Bose–Hubbard model on the stacked triangular lattice at fixed chemical potential: moment bootstrap

Each site of the infinite stacked triangular lattice (triangular layers directly above one another) holds any number of bosons, n = b†b. A site has 6 in-plane bonds and 2 interlayer bonds.
H = −Σ_in-plane (b_i†b_j + h.c.) − 0.1 Σ_interlayer (b_i†b_j + h.c.) + 20 Σ n_i(n_i − 1) − 28 Σ n_i.
Bound e, the lowest energy per site over all particle numbers.

Bounds and proved ranges are rounded outwards (lower ends down, upper ends up). Gaps come from the rounded bounds.

For a first lower bound, dropping (b_i − b_j)†(b_i − b_j) ≥ 0 from every bond leaves 20n(n − 1) − 34.2n on each site. For n = 0, 1, 2, … this convex function starts 0, −34.2, −28.4, 17.4, so e ≥ −34.2.

Trial states give the upper bounds −28.22 from a mean-field product with ⟨n⟩ = 1.11 and |⟨b⟩| = 0.57; −28.31 from a product of clusters of 4 sites.

The bootstrap works with the moments of a large periodic lattice's ground state, which stays a ground state when averaged over the space group, complex conjugation and the global phase. Let 1 be a neighbour of site 0 across an in-plane bond and 2 be a neighbour across an interlayer bond, and average over the choices. Then
e = −28⟨n⟩ + 20⟨b†²b²⟩ − 6⟨b₀†b₁⟩ − 0.2⟨b₀†b₂⟩.
Minimizing this under constraints that the ground state obeys gives a lower bound. For any operators O, the matrix ⟨O†O′⟩ is positive (positivity), and ⟨[H, O]⟩ = 0 (stationarity). As no O can lower the energy, the matrix G(O, O′) = ½⟨O†[H, O′] + O′†[H, O]⟩ is positive too (stability). For example,
G(b, b) = 28⟨n⟩ − 40⟨b†²b²⟩ + 6⟨b₀†b₁⟩ + 0.2⟨b₀†b₂⟩
G(b†, b†) = −28 + 52⟨n⟩ + 40⟨b†²b²⟩ − 6⟨b₀†b₁⟩ − 0.2⟨b₀†b₂⟩
G(n, n) = 6⟨b₀†b₁⟩ + 0.2⟨b₀†b₂⟩
G(b², b²) = 16⟨b†²b²⟩ − 80⟨b†³b³⟩ + 12⟨b₀†²b₀b₁⟩ + 0.4⟨b₀†²b₀b₂⟩
G(b†b², b†b²) = −12⟨b†²b²⟩ − 92⟨b†³b³⟩ − 40⟨b†⁴b⁴⟩ + 12⟨b₀†²b₀b₁⟩ + 0.4⟨b₀†²b₀b₂⟩ + 6⟨b₀†³b₀²b₁⟩ + 0.2⟨b₀†³b₀²b₂⟩
G(b†², b†²) = −32 + 416⟨n⟩ + 464⟨b†²b²⟩ + 80⟨b†³b³⟩ − 24⟨b₀†b₁⟩ − 0.8⟨b₀†b₂⟩ − 12⟨b₀†²b₀b₁⟩ − 0.4⟨b₀†²b₀b₂⟩
G(b, b†b²) = −12⟨b†²b²⟩ − 40⟨b†³b³⟩ + 6⟨b₀†²b₀b₁⟩ + 0.2⟨b₀†²b₀b₂⟩

The first rung is positivity for the operators 1, b₀², b₀³, and b, b† and n on site 0 and its 8 neighbours. Later rungs add stationarity and stability, which grow with the moments in use, and these groups of operators with their adjoints (not counting any that the first rung has):
hops (16 operators): b_i†b_j, n_j on bonds at site 0
cubics (82 operators): b_i, n_i b_i, n_i b_j, b_i†b_j² on the hops' bonds
pairs (33 operators): b_i², b_i b_j there
quartics (49 operators): b_i†²b_i², b_i†²b_i b_j, n_i n_j there
integers: ⟨O†(n₀ − m)(n₀ − m − 1)O′⟩ is positive, for m = 0…3 and O of degree 2 or less
Each dual certificate is checked in interval arithmetic. Its residual is controlled by a priori bounds ⟨b†ᵏbᵏ⟩ ≤ 1.9, 1.6, 0.68, 0.26, … for k = 1, 2, …, which follow from G(bᵏ, bᵏ) ≥ 0.

Each row keeps the earlier constraints. Where there was a choice, the first column shows the gap that each candidate would leave, and the best was taken. Gaps to −28.31 are relative to the size of the best trial state's hopping energy, which is 2.05.
gap if added | added | moments | largest matrix | e ≥ | gap | seconds (other candidates excluded)
– | first rung | 15 | 10 | −36.73 | 411% | 0.03
– | stationarity and stability | 27 | 10 | −36.73 | 411% | 0.02
hops 91%, cubics 128%, pairs 411%, quartics 170%, integers 287% | hops | 156 | 26 | −30.17 | 91% | 0.1
cubics 83%, pairs 90%, quartics 25%, integers 91%* | quartics | 386 | 75 | −28.82 | 25% | 0.5
cubics 22%, pairs 25%, integers 24% | cubics | 1059 | 75 | −28.76 | 22% | 8
pairs 22%, integers 21% | integers | 1059 | 75 | −28.74 | 21% | 9
– | pairs | 1059 | 75 | −28.73 | 20% | 6
The last rung has 67 stationarity equations. Its gap is 83%* without quartics, 76% without stability, 28% without hops, 23% without cubics, 22% without integers, 21% without stationarity and 21% without pairs. An asterisk means that the solver stalled short of the optimum, and the entry is the best that was certified with those constraints or some of them.

Some optimal moments of the first and last rungs follow. They are uncertified, and quantities at an optimum use their unrounded values. Extremizing a moment on the last rung, with the energy held below the best trial state's, proves a range for it. A dash marks a first-rung moment that isn't in e, or a range that wasn't calculated.
moment | first rung | last rung | proved range
⟨n⟩ | 1.35 | 1.13 | 0.99 to 1.23
⟨b†²b²⟩ | 0.48 | 0.29 | 0.01 to 0.50
⟨b₀†b₁⟩ | 1.35 | 0.49 | 0.09 to 0.69
⟨b₀†b₂⟩ | 1.355 | 0.369 | –
⟨n₀n₁⟩ | – | 1.243 | –
⟨b†³b³⟩ | – | 0.004 | –
At the last optimum, G(b, b†b²)² ≤ G(b, b) G(b†b², b†b²) reads 1.25² ≤ 22.9 × 0.980. The bounds leave open whether the density is exactly 1. In all, −28.73 ≤ e ≤ −28.31. Fitted to the last rung's moments, the operator A ≈ b₀ + 5.13n₀b₀ − 0.26 Σ_in-plane b_j + 0.15 Σ_interlayer b_j + 0.1n₀ Σ_in-plane b_j − 0.078n₀ Σ_interlayer b_j − 1.06 Σ_in-plane n_j b_j + 0.54 Σ_interlayer n_j b_j has ⟨A†A⟩ = 0.0062 before rounding, against 1.1 for its first term alone, so its square is a nearly tight constraint.

With stationarity, stability, hops, quartics and cubics added, at other chemical potentials:
coefficient of Σ n | e ≥ | trial state's e | ⟨n⟩
−8 | −8.67 | −8.29 | 0.82 to 1.01
−18 | −18.52 | −18.29 | 0.960 to 1.031
−38 | −42.09 | −41.21 | 1.28 to 1.75
−48 | −59.38 | −57.92 | 1.58 to 2.02